Three protons and six neutrons in the 0h11/2 shell with J = 0 and J = 2 pairing: bounds on the lowest T = 3/2 level

Three protons and six neutrons occupy one j = 11/2 orbit, a finite basis of 24 states. In MeV,
H = −n₀ − n₂,
where n_J counts the pairs of angular momentum J = 0, …, 11 (isospin 1 for even J, 0 for odd). Bound E, the lowest of the 6,951 levels with isospin T = 3/2 and any total spin I.

Bounds are rounded outwards (lower ones down, upper ones up), and the certificate's collected terms down. Gaps and percentages come from the printed numbers.

⟨H⟩ depends only on the mean n_J ≥ 0, so minimizing it under any conditions that every state obeys bounds E from below. There are 9·8/2 = 36 pairs, so E ≥ 36·(−1) = −36. Written as a sum over pairs, T² fixes Y = n₀ + n₂ + n₄ + n₆ + n₈ + n₁₀ at T(T + 1)/2 + 3·9·7/8 = 51/2. These sum rules give −25.50, at n₀ = 51/2 and n₁ = 21/2.

The square of the rank-k multipole operator (k = 1, …, 11) can't be negative. Recoupled into pairs, it is G_k = 9 + 2 Σ R_k(J) n_J ≥ 0, with R_k(J) = −12(−1)^J{11/2 11/2 J; 11/2 11/2 k} (a 6j symbol). The isovector one (k ≥ 1) is G′_k = 27 + 2 (Σ_(J even) − 3 Σ_(J odd)) R_k(J) n_J ≥ 0. The SO(5) quasi-spin Casimir gives n₀ = [(9 − v)(21 − v)/4 + t(t + 1) − 15/4]/12 at seniority v and reduced isospin t. State counting allows (v, t) = (1, 1/2), (3, 3/2), (3, 1/2), (5, 5/2) and (5, 3/2), with n₀ = 37/12, 9/4, 2, 7/4 and 4/3, and five more, down to 0, so n₀ ≤ 37/12.

Of these 23 inequalities the minimum violates ten. Each step imposes the violated one that raises the bound most. Only the closest runners-up are named, and bounds come from the unrounded minima.
1. G₁ = 9 − (286 n₀ + 278 n₁ + 262 n₂ + 238 n₃ + 206 n₄ + 166 n₅ + 118 n₆ + 62 n₇ − 2 n₈ − 74 n₉ − 154 n₁₀ − 242 n₁₁)/143 is −62.4 there. Imposing G₁ ≥ 0 gives E ≥ −18.65, at n₂ ≈ 18.64, n₁₀ ≈ 6.86 and n₁₁ = 21/2. In its place, G₃ (which was −59) would give −20.65, G₁₁ (which was −24) would give −22.15 and G′₁₁ (which was −77) would give −22.34.
2. G₁₁ = 9 − (1352078 n₀ − 1144066 n₁ + 817190 n₂ − 490314 n₃ + 245157 n₄ − 100947 n₅ + 33649 n₆ − 8855 n₇ + 1771 n₈ − 253 n₉ + 23 n₁₀ − n₁₁)/676039 is −13.5 there. Imposing G₁₁ ≥ 0 gives E ≥ −13.37, at n₁ ≈ 4.23, n₂ ≈ 13.36, n₁₀ ≈ 12.14 and n₁₁ ≈ 6.27. In its place, G′₁ (which was −53) would give −14.09, G₃ (which was −9.1) would give −15.51 and G′₃ (which was −22) would give −16.76.
3. G₃ = 9 − (6006 n₀ + 4998 n₁ + 3198 n₂ + 1006 n₃ − 1058 n₄ − 2450 n₅ − 2730 n₆ − 1722 n₇ + 294 n₈ + 2358 n₉ + 2574 n₁₀ − 2178 n₁₁)/3003 is −18.1 there. Imposing G₃ ≥ 0 gives E ≥ −10.61, at n₁ ≈ 2.48, n₂ ≈ 10.60, n₆ ≈ 7.56, n₁₀ ≈ 7.33 and n₁₁ ≈ 8.02. In its place, G′₁₁ (which was −11) would give −11.17.
4. G₈ = 9 + (92378 n₀ − 646 n₁ − 47158 n₂ + 4522 n₃ + 36499 n₄ − 15485 n₅ − 25365 n₆ + 36411 n₇ − 22287 n₈ + 7681 n₉ − 1463 n₁₀ + 121 n₁₁)/46189 is −6.22 there. Imposing G₈ ≥ 0 gives E ≥ −9.55, at n₀ ≈ 1.91, n₁ ≈ 2.65, n₂ ≈ 7.64, n₆ ≈ 8.68, n₁₀ ≈ 7.27 and n₁₁ ≈ 7.85. In its place, G′₁ (which was −17) would give −9.92.
5. G′₁ = 27 − (286 n₀ − 834 n₁ + 262 n₂ − 714 n₃ + 206 n₄ − 498 n₅ + 118 n₆ − 186 n₇ − 2 n₈ + 222 n₉ − 154 n₁₀ + 726 n₁₁)/143 is −15 there. Imposing G′₁ ≥ 0 gives E ≥ −9.29, at n₀ ≈ 0.783, n₁ ≈ 1.87, n₂ ≈ 8.50, n₆ ≈ 7.27, n₇ ≈ 3.04, n₁₀ ≈ 8.95 and n₁₁ ≈ 5.59. In its place, G₅ (which was −7.3) would give −9.38.
6. G₅ = 9 − (14586 n₀ + 8466 n₁ − 102 n₂ − 5950 n₃ − 5695 n₄ − 307 n₅ + 4953 n₆ + 4269 n₇ − 2445 n₈ − 5625 n₉ + 4851 n₁₀ − 1089 n₁₁)/7293 is −6.45 there. Imposing G₅ ≥ 0 gives E ≥ −9.05, at n₁ ≈ 1.14, n₂ ≈ 9.04, n₃ ≈ 1.26, n₄ ≈ 1.85, n₆ ≈ 5.25, n₇ ≈ 2.32, n₁₀ ≈ 9.35 and n₁₁ ≈ 5.79.
Now all 23 hold. For a certificate, subtract the conditions with rounded multipliers, collect terms, and give all 36 pairs the lowest coefficient:
H ≥ H − 0.09919 G₁ − 0.3886 G₁₁ − 0.1916 G₃ − 0.1753 G₈ − 0.02054 G′₁ − 0.04604 G₅ − 0.2813 (Y − 51/2)
≥ −1.4880 − 0.1400 n₀ − 0.2099 n₁ − 0.2099 n₂ − 0.2099 n₃ − 0.2099 n₄ − 0.1139 n₅ − 0.2099 n₆ − 0.2100 n₇ − 0.1941 n₈ + 0.0661 n₉ − 0.2099 n₁₀ − 0.2099 n₁₁
≥ −1.4880 − 36·0.2100 ≥ −9.05.
Leaving out one group at a time, the linear program falls to −19.77 without the odd-rank G_k, to −9.84 without the even-rank G_k and to −9.38 without the G′_k, and can spare seniority.

Trial states in this sector bound E from above. The one of seniority 1, with n_J ≈ 3.08, 0.40, 1.72, 0.94, 3.10, 1.48, 4.48, 2.02, 5.86, 2.56, 7.24, 3.10, gives E ≤ −4.80. The best T = 3/2 vector in 9,575 determinants (0.8 s), with n_J ≈ 0.55, 0.58, 5.24, 1.19, 3.39, 1.60, 4.22, 1.53, 4.30, 1.83, 7.81, 3.76, gives E ≤ −5.78. The best vector's excess of 3.27 MeV over −9.05 comes from the certificate's terms (multiplier times value in the unrounded state), led by 0.3886·2.24 for G₁₁ (27%), 0.1753·3.87 for G₈ (21%), 0.2761·1.83 for n₉ (15%), 0.1916·2.34 for G₃ (14%) and 0.04604·5.45 for G₅ (8%).

For O of the form a†a†a† (T1) or a†a†a (T2), the three-body terms of O†O + OO† ≥ 0 cancel, which leaves 61 matrix conditions on the n_J, of size ≤ 12. Step 6 violates 22, above all T2 at rank 5/2 and isospin 1/2. That one implies −68 n₀ − 50 n₁ − 21 n₂ + 33 n₃ + 63 n₄ + 32 n₅ + 2 n₆ − 2 n₇ + 27 n₈ + 22 n₉ − 32 n₁₀ + 24 n₁₁ ≥ 0, where step 6 has −243, and this cut alone gives −8.73. With all 61, a minimum (uncertified) has n_J ≈ 0.55, 0.84, 6.30, 1.58, 2.97, 0.73, 4.74, 1.18, 3.08, 1.05, 7.85, 5.12.
conditions | E ≥ | gap | time
sum rules | −25.50 | 570% | <1 ms
linear program | −9.05 | 95% | 4 ms
+ T1 | −8.90 | 90% | 50 ms
+ T2 | −6.86 | 31% | 0.1 s
Gaps to the upper bound are shares of the 3.46 MeV of binding below −2.32, the mean energy of all T = 3/2 states. So −6.86 ≤ E ≤ −5.78 MeV, with the lower bound from the T2 row, whose own certificate isn't printed.

At fixed I, Σ J(J + 1) n_J is fixed too, and each spin gets its own two lower bounds and upper bound. Here are eight of them.
I | levels | linear program | + T1, T2 | E ≤
1/2 | 86 | −9.05 | −6.77 | −5.55
3/2 | 175 | −9.04 | −6.83 | −5.78
5/2 | 251 | −9.02 | −6.86 | −5.69
7/2 | 320 | −9.00 | −6.84 | −5.69
9/2 | 382 | −8.98 | −6.80 | −5.77
11/2 | 428 | −8.95 | −6.75 | −5.75
13/2 | 459 | −8.91 | −6.69 | −5.64
15/2 | 483 | −8.87 | −6.62 | −5.55
The lowest T = 3/2 level lies at or below −5.78. Run on all 32 possible spins, listed or not, the linear program leaves I ≤ 49/2 for it, the least bound among the rest being −5.59 at I = 51/2. Adding T1 and T2 leaves I ≤ 29/2, the least bound among the rest being −5.62 at I = 31/2.